Casimir bounds for a Heisenberg magnet on a 3 × 3 grid

Site i has spin sᵢ and spin vector Sᵢ (ħ = 1). Enclose the lowest eigenvalue E₀ of
  (a) H = S₁·S₂ + S₁·S₄ + S₂·S₃ + S₂·S₅ + S₃·S₆ + S₄·S₅ + S₄·S₇ + S₅·S₆ + S₅·S₈ + S₆·S₉ + S₇·S₈ + S₈·S₉, with all spins 3/2
  (b) H = 2S₁·S₂ + S₁·S₄ + 2S₂·S₃ + 2S₂·S₅ + 2S₃·S₆ + S₄·S₅ + S₄·S₇ + 2S₅·S₆ + 2S₅·S₈ + 2S₆·S₉ + 2S₇·S₈ + 2S₈·S₉, with all spins 1/2

Bounds are rounded outwards (lower ones down, upper ones up). Percentages come from the rounded numbers as printed.

(a) Giving each term its own lowest eigenvalue, E₀ ≥ −45. Larger blocks can do better, and the addition of angular momenta solves some of them.

If the spins of two groups of sites add up to p ≥ q, the scalar product of their spin vectors is at least −q(p + 1). Allowing stars (a site with some of its neighbours), write H as the sum of the left sides in
  S₂·(S₁ + S₃ + S₅) ≥ −(3/2)·(11/2) = −33/4
  S₄·(S₁ + S₅ + S₇) ≥ −33/4
  S₆·(S₃ + S₅ + S₉) ≥ −33/4
  S₈·(S₅ + S₇ + S₉) ≥ −33/4
So E₀ ≥ −33. Allowing bipartite blocks (two groups with every bond between them) gains nothing.

For an upper bound, take the state with
  S₁ + S₃ + S₅ + S₇ (spin 6) and S₂ + S₄ (spin 3) coupled to spin 3 down, with scalar product −21 and ⟨S₁ᶻ⟩ = ⟨S₃ᶻ⟩ = ⟨S₅ᶻ⟩ = ⟨S₇ᶻ⟩ = −21/16, ⟨S₂ᶻ⟩ = ⟨S₄ᶻ⟩ = 9/8
  S₆ᶻ = S₈ᶻ = 3/2, S₉ᶻ = −3/2
In a group of sites at its largest spin p, Sᵢ acts as sᵢ/p times the group's spin, and an inner bond gives sᵢsⱼ. The moments follow from a rule: if spins p and q are coupled to total spin S with Sᶻ = S, the first has the mean z component [S(S+1) + p(p+1) − q(q+1)]/(2S + 2). A bond between separate factors of the state gives ⟨Sᵢᶻ⟩⟨Sⱼᶻ⟩. This gives ⟨H⟩ = −21/8 − 21/8 − 21/8 − 21/8 + (−21/16)·(3/2) − 21/8 − 21/8 + (−21/16)·(3/2) + (−21/16)·(3/2) + (3/2)·(−3/2) + (−21/16)·(3/2) + (3/2)·(−3/2) = −225/8 = −28.125.

Hence −33 ≤ E₀ ≤ −28.125, a gap of 17% of the trial energy's depth below the spectrum's mean (at 0).

(b) Term by term, E₀ ≥ −63/4.

Allowing stars, write H as the sum of the left sides in
  2S₂·(S₁ + S₃ + S₅) ≥ −2·(1/2)·(5/2) = −5/2
  S₄·(S₁ + S₅ + S₇) ≥ −(1/2)·(5/2) = −5/4
  2S₆·(S₃ + S₅ + S₉) ≥ −5/2
  2S₈·(S₅ + S₇ + S₉) ≥ −5/2
So E₀ ≥ −35/4 = −8.75. Allowing bipartite blocks gains nothing.

For an upper bound, take −a − b + c + d, where a = (1,2)(3,6)(4,5)(7,8), b = (1,4)(2,3)(5,6)(7,8), c = (1,4)(2,3)(5,8)(6,9), d = (1,4)(2,5)(3,6)(8,9) are products of singlets (↑↓ − ↓↑)/√2, with the free spin up. Between two of them, Sᵢ·Sⱼ is −3/4 or 3/4 times the overlap if their bonds link i to j in an odd or even number of steps, and otherwise 0. So
  ⟨a|H|a⟩ = (3/4)(−2 − 2 − 1 − 2) = −21/4
  ⟨a|b⟩ = 1/4, ⟨a|H|b⟩ = (3/16)(−2 − 1 − 2 − 2 − 2 − 1 − 2 − 2) = −21/8
  ⟨a|c⟩ = −1/16, ⟨a|H|c⟩ = (−3/64)(−2 − 1 − 2 − 2 − 2 − 1 − 1 − 2 − 2 − 2 − 2 − 2) = 63/64
  ⟨a|d⟩ = −1/4, ⟨a|H|d⟩ = (−3/16)(−2 − 1 − 2 − 2 − 1 − 2 − 2) = 9/4
  ⟨b|H|b⟩ = (3/4)(−1 − 2 − 2 − 2) = −21/4
  ⟨b|c⟩ = −1/4, ⟨b|H|c⟩ = (−3/16)(−1 − 2 − 2 − 2 − 2 − 2 − 2) = 39/16
  ⟨b|d⟩ = −1/4, ⟨b|H|d⟩ = (−3/16)(−1 − 2 − 2 − 2 − 2 − 2 − 2) = 39/16
  ⟨c|H|c⟩ = (3/4)(−1 − 2 − 2 − 2) = −21/4
  ⟨c|d⟩ = 1/4, ⟨c|H|d⟩ = (3/16)(−1 − 2 − 2 − 2 − 2 − 2 − 2 − 2) = −45/16
  ⟨d|H|d⟩ = (3/4)(−1 − 2 − 2 − 2) = −21/4
and ⟨H⟩ = [−21/4 + 2·(−21/8) − 2·(63/64) − 2·(9/4) − 21/4 − 2·(39/16) − 2·(39/16) − 21/4 + 2·(−45/16) − 21/4]/[1 + 2·(1/4) − 2·(−1/16) − 2·(−1/4) + 1 − 2·(−1/4) − 2·(−1/4) + 1 + 2·(1/4) + 1] = −1539/212 ≤ −7.2594.

Hence −8.75 ≤ E₀ ≤ −7.2594, a gap of 21% of the trial energy's depth below the spectrum's mean (at 0). Numerically (uncertified) E₀ ≈ −8.3268, so the upper bound has 72% of the slack.